TM gap above band 3 of a centred rectangular photonic crystal of round rods, with plane group cm

Light in the plane of an infinite crystal obeys −∇²E = (2πν)² εE, for the field perpendicular to the plane, where ν is 1 over the vacuum wavelength. The cell is spanned by perpendicular vectors of lengths 1 and 0.8, with the extra translation (1/2, 1/2). With centres in fractional coordinates, ε = 16 in discs of radius 0.06 centred at (0.15, 0.85) and (0.35, 0.35); ε = 16 in a disc of radius 0.04 centred at (0, 1/4); and ε = 2 elsewhere. Bound max ν₃(k) and min ν₄(k) over the Brillouin zone.

Bounds, including that on |k|, are rounded outwards (lower ones down, upper ones up). So are the percentages that bound gap/midgap, which come from the printed bounds on ν.

Wave vectors are listed in the reciprocal basis, so exp(2πi G·r) is periodic for integers G = (h, j) with h + j even, and |G|² = h² + 1.5625j². The discs fill f = 4×π×0.06²/0.8 ≈ 0.05655 and 2×π×0.04²/0.8 ≈ 0.01257 of the cell. So ε has mean 2.968 and Fourier coefficients 14 × Σ f F S, where F = 2J₁(x)/x at x = 2π|G| × radius, and S is the mean of exp(−2πi G·r) over the centres. These are the first few, with each entry calculated from unrounded values:

G | G² | x | F | S | coefficient
(1, 1) | 2.5625 | 0.60, 0.40 | 0.955, 0.980 | 0.345 + 0.476i, −i | 0.261 + 0.187i
(2, 0) | 4 | 0.75, 0.50 | 0.931, 0.969 | −0.309, 1 | −0.057
(0, 2) | 6.25 | 0.94, 0.63 | 0.893, 0.951 | −0.309 + 0.951i, −1 | −0.386 + 0.672i
(2, 2) | 10.25 | 1.21, 0.80 | 0.829, 0.921 | 0.095 − 0.294i, −1 | −0.099 − 0.193i
(3, 1) | 10.5625 | 1.23, 0.82 | 0.824, 0.919 | −0.559 − 0.769i, −i | −0.365 − 0.663i
(1, 3) | 15.0625 | 1.46, 0.98 | 0.755, 0.886 | −0.559 + 0.182i, i | −0.334 + 0.264i
(4, 0) | 16 | 1.51, 1.01 | 0.741, 0.879 | −0.809, 1 | −0.320

Write [g] for a function's matrix in the kept plane waves. Ritz's method, with [ε], gives upper bounds. By Cauchy–Schwarz, multiplication by a positive g is at least the operator that is [1/g]⁻¹ on those waves and 0 on the rest. Apply that to g = c − ε, with a constant c > 16. The omitted waves then decouple and see ε = c. So replacing [ε] by c − [1/g]⁻¹ gives lower bounds, so long as each omitted wave has |k + G|² ≥ cν².

Symmetry and time reversal leave 1/4 of the zone, a quadrilateral with corners Γ = (0, 0), (1, 0), (1, 9/50) and (0, 41/50). There |k| ≤ 1.025, so c = (least omitted |G| − 1.025)²/1.12², rounded down, serves up to ν = 1.12. Where a coarse search puts the edges:

waves | next G² | c | ν₃ at (1/4, 0) | ν₄ at (1, 0) | time
17 | 15.0625 | 6.5 | ≤ 0.817, no lower bound | ≤ 0.853, no lower bound | 5 ms
41 | 36 | 19.7 | [0.676, 0.786] | [0.804, 0.851] | 12 ms
131 | 104 | 67 | [0.7663, 0.7754] | [0.8453, 0.8478] | 83 ms
349 | 281 | 197 | [0.7727, 0.7745] | [0.84701, 0.84747] | 1.0 s

With 349 waves, the symmetry points and corners have:

k | vacuum ν² | ν₃ | ν₄
Γ | 0, 41/16 (×4) | [0.769, 0.772] | [1.038, 1.040]
(1/2, 1/2) | 0.64 (×2), 2.64 (×2) | [0.743, 0.745] | [1.023, 1.025]
(1, 0) | 1 (×2), 25/16 (×2) | [0.653, 0.656] | [0.847, 0.848]
(1, 9/50) | 1.05 (×3), 2.18 | [0.624, 0.626] | [0.893, 0.895]

The quadratic form is convex in k. So on a triangle, the top Ritz value in the centre's three lowest states is greatest at a corner, and bounds ν₃ from above. Five triangles give ν₃ ≤ 0.8640, as the worst cell keeps the better bound that the same test gave on a larger cell, from which it was cut:

corners | its ν there | bound kept from a larger cell
Γ, (1/2, 0), (1/2, 9/100) | 0.8066, 0.7682, 0.7671 | –
Γ, (1/2, 1/2), (0, 41/50) | 0.8590, 0.7892, 0.6597 | –
Γ, (1, 9/50), (1/2, 1/2) | 0.8861, 0.7181, 0.7610 | 0.8640 on Γ, (1, 9/50), (0, 41/50)
(1/2, 0), (1, 0), (1/2, 9/100) | 0.7661, 0.6727, 0.7657 | –
(1/2, 9/100), (1, 0), (1, 9/50) | 0.7904, 0.6702, 0.6367 | –

For ν₄, take the lower-bound form, replace it by its tangent in k at the centre, and add a large penalty, of rank three, on its own three lowest states there. The least eigenvalue is then at most ν₄², and concave in k, so it's least at a corner. Five triangles give ν₄ ≥ 0.8095:

corners | its ν there
Γ, (1/2, 0), (1/2, 9/100) | 1.0125, 0.9049, 0.9096
Γ, (1/2, 1/2), (0, 41/50) | 0.9252, 0.9947, 0.8262
Γ, (1, 9/50), (1/2, 1/2) | 0.9337, 0.8232, 0.9936
(1/2, 0), (1, 0), (1/2, 9/100) | 0.9043, 0.8095, 0.9110
(1/2, 9/100), (1, 0), (1, 9/50) | 0.8939, 0.8241, 0.8749

Now bisect the worst cell repeatedly, each half keeping its parent's bound if that is better.

triangles | max ν₃ ≤ | min ν₄ ≥ | gap/midgap ≥ | time
2 + 2 | 0.9438 | 0.7546 | not proved | 0.7 s
5 + 5 | 0.8640 | 0.8095 | not proved | 2.2 s
20 + 20 | 0.7806 | 0.8447 | 7.8% | 10 s
80 + 80 | 0.7746 | 0.8470 | 8.9% | 41 s

So 0.7746 < ν < 0.8470 has no TM mode. Conversely ν₃ ≥ 0.7727 at (1/4, 0) and ν₄ ≤ 0.84747 at (1, 0), which encloses both edges and limits the ratio to 9.3%. Before rounding, the cutoff's uncertainty in those two levels makes up 97% of the enclosures' combined width. Those two Ritz states hold 70% and 9.1% of their electric energy where ε = 16.

TE modes fill this gap: band 3 runs from below 0.689 at (1, 9/50) to above 1.032 at Γ.

With 143 waves and other sizes:

radius | max ν₃ | min ν₄
0.045, 0.025 | [0.886, 0.904] | [0.866, 0.870]
0.055, 0.035 | [0.801, 0.816] | [0.853, 0.857]
0.065, 0.045 | [0.728, 0.740] | [0.833, 0.838]
0.075, 0.055 | [0.668, 0.678] | [0.805, 0.812]

Raising ε anywhere lowers every frequency, so 0.816 < ν < 0.833 stays free of TM modes even if each radius errs independently by up to 0.005.